Lattice gas on the spinel cation lattice, with a hard core, V₄, V₅, ε_A and ε_B

The infinite spinel cation lattice has sites (1,1,−3), (3,−1,−1) of type A and (0,0,0), (2,2,0), (2,0,2), (0,2,2) of type B, repeated with periods (4,4,0), (4,0,4) and (0,4,4), with metric R² = x² + y² + z². Each site has an occupation n = 0 or 1, and H = Σ V nᵢnⱼ, counting each pair once, with couplings labelled by symmetry class. No two particles may form a pair of class 1, 2 or 3. A particle also costs ε_A on type A and ε_B on type B.

class | R² | example | pairs per site
1 | 8 | (0,0,0) to (2,2,0), B–B | 2
2 | 11 | (−3,1,1) to (0,0,0), A–B | 4
3 | 12 | (−1,3,−1) to (−3,1,1), A–A | 2/3
4 | 24 | (0,0,0) to (4,−2,2), B–B | 4
5 | 27 | (5,1,1) to (0,0,0), A–B | 4

Bound the least energy per site E₀ at each density θ from 0 to close packing, for (V₄, V₅, ε_A, ε_B) = (20, 9, 0, 2) and (4, 1, 2, 0).

With spatial averages θ = ⟨n⟩ and P = ⟨nᵢnⱼ⟩, the energy per site is E = 4V₄P₄ + 4V₅P₅ + (1/3)ε_A θ_A + (2/3)ε_B θ_B. An inequality that holds in every state of a small cluster can be averaged over all the cluster's symmetry images. That makes it a linear constraint on these moments in any configuration, periodic or not. Below, a, b, c, … are the values on a cluster's sites, in order, and brackets give the classes of their pairs. Coexisting domains of two structures attain the chord between their points (θ, E). Kanamori's method proves a chord to be E₀ by writing E minus the chord as a sum of nonnegative terms. Overall θ = (θ_A + 2θ_B)/3.

For (20, 9, 0, 2), E = (4/3)θ_B + 80P₄ + 36P₅. A search of periodic cells suggests these structures, with moments (θ_A, θ_B, P₄, P₅):
I: the empty lattice; (0, 0, 0, 0); θ = 0, E = 0
II: particles only where x ≡ 3 mod 4 (6-site cell, space group F-43m); (1/2, 0, 0, 0); θ = 1/6, E = 0
III: particles only at (3,7,−1), (−2,−2,0), (−2,6,0), (5,1,1), (0,−6,2), (0,2,2), (0,0,8), with periods (4,0,4), (−4,4,8), (4,12,−8) (36-site cell, space group P-1); (1/6, 5/24, 1/12, 5/72); θ = 7/36, E = 85/9

Chord I–II is exact, as E = (4/3)θ_B + 80P₄ + 36P₅ ≥ 0.
On the triangle a (0,0,0), b (5,1,1), c (4,−2,2) [types BAB; bc excluded; ac in class 4; ab in 5], the integer N = b+c−a has ⟨N⟩ = θ_A and ⟨N²⟩ = θ_A + 2θ_B − 2P₄ − 2P₅, so N(N−1) ≥ 0 gives L₁ = θ_B − P₄ − P₅ ≥ 0.
On the 9-site cluster a (0,−2,−2), b (−2,0,−2), c (−1,3,−1), d (−2,−2,0), e (0,0,0), f (2,2,0), g (−3,1,1), k (2,0,2), l (0,2,2) [types BBABBBABB], add these lines, whose means follow the arrows:
  −2(c + g) → −4θ_A
  a + k − 2(b + d + e + f + l) → −8θ_B
  2(bf + bl + dl) − (af + ak + dk) → 3P₄
  2(cd + fg) − (ac + gk) → 2P₅
  2df − (al + bk) → 0, in a further class 6″, with R² = 32
Over 29 allowed states the least sum is −2, so L₂ = 2 − 4θ_A − 8θ_B + 3P₄ + 2P₅ ≥ 0.
On a (3,−1,−1), b (−1,3,−1), c (−2,−2,0), d (0,0,0), e (2,2,0), f (4,4,0), g (1,−3,1), k (−3,1,1), l (5,1,1), m (1,5,1), o (2,0,2), p (0,2,2), r (−1,−1,3), s (3,3,3), t (2,−2,4), u (4,0,4), v (−2,2,4), w (0,4,4), β (1,1,5) [types AABBBBAAAABBAABBBBA], add:
  r + s − 3β → −θ_A
  c + f + t + u + v + w − 3(d + e + o + p) → −6θ_B
  3(dβ + eβ) − (ac + af + bc + bf + ru + rw + st + sv) − 4(at + au + bv + bw) → −18P₅
  3(ap + bo) − (ds + er + gu + kw + lt + mv) → 0, in a further class 5′, with R² = 27
  5ab − 5rs → 0, in a further class 6, with R² = 32
Over 570 allowed states the least sum is −3, so L₃ = 3 − θ_A − 6θ_B − 18P₅ ≥ 0.
Chord II–III is not proved: E − (340θ − 1588/27) = (644/135)L₁ + (3796/135)L₂ + (116/135)L₃ + (56/135)P₄ ≥ 0 falls 58/27 short, at moments (1/3, 1/9, 0, 1/9) for which no structure was found.
On a (1,1,−3), b (0,−2,−2), c (−2,0,−2), d (4,2,−2), e (2,4,−2), f (3,−1,−1), g (−1,3,−1), k (−2,−2,0), l (0,0,0), m (2,2,0), o (4,4,0), p (1,−3,1), r (−3,1,1), s (5,1,1), t (1,5,1), u (4,−2,2), v (2,0,2), w (0,2,2), β (−2,4,2), γ (−1,−1,3), ζ (3,3,3), η (2,−2,4), κ (4,0,4), ξ (−2,2,4), π (0,4,4), ρ (1,1,5) [types ABBBBAABBBBAAAABBBBAABBBBA], add:
  −(a + f + g + p + r + s + t + γ + ζ + ρ) → −10θ_A
  −(b + c + d + e + k + o + u + β + η + κ + ξ + π) − 2(l + m + v + w) → −20θ_B
Over 2,579 allowed states the least sum is −6, so L₄ = 3 − 5θ_A − 10θ_B ≥ 0.
Also 1/5 − θ = (1/15)L₄, so close packing lies between 7/36 and 1/5.

A linear program at fixed θ also bounds E₀, starting from the range that the one-site moments leave each term alone (Fréchet's inequalities). The table gives its bound at the θ of II and III as larger clusters are admitted, and the worst gap there, relative to |E| = 85/9 of III.

θ | 1/6 | 7/36 | gap
each term alone (Fréchet) | 0 | 0 | 100%
plus L on ≤ 3 sites | 0 | 0 | 100%
plus L on ≤ 9 sites | 0 | 56/9 | 34%
plus L on ≤ 19 sites | 0 | 1909/261 | 23%
plus L on ≤ 26 sites | 0 | 1909/261 | 23%

For (4, 1, 2, 0), E = (2/3)θ_A + 16P₄ + 4P₅. The candidates are:
I: θ = 0, E = 0
IV: particles only where x + y − z ≡ 4 mod 8 (6-site cell, space group R-3m); (0, 1/4, 0, 0); θ = 1/6, E = 0
III: θ = 7/36, E = 31/18

Chord I–IV is exact, as E = (2/3)θ_A + 16P₄ + 4P₅ ≥ 0.
On a cluster of 14 sites, optimized weights (not listed), checked on all 149 allowed states, give L₅ = 5 − 9θ_A − 20θ_B + 12P₄ + 2P₅ ≥ 0.
Chord IV–III is not proved: E − (62θ − 292/27) = (394/81)L₂ + (26/81)L₃ + (2/81)L₅ + (10/9)P₄ ≥ 0 falls 13/27 short, at moments (1/3, 1/9, 0, 1/9) for which no structure was found.
At θ = 7/36 the linear program's bound, with Fréchet's inequalities always kept, drops from 75/58 to 85/66 without L₁, 34/45 without L₂ and 11/10 without L₃. No other single L matters there.

The searches whose results were kept took 1 s, with candidate clusters and inequalities already listed.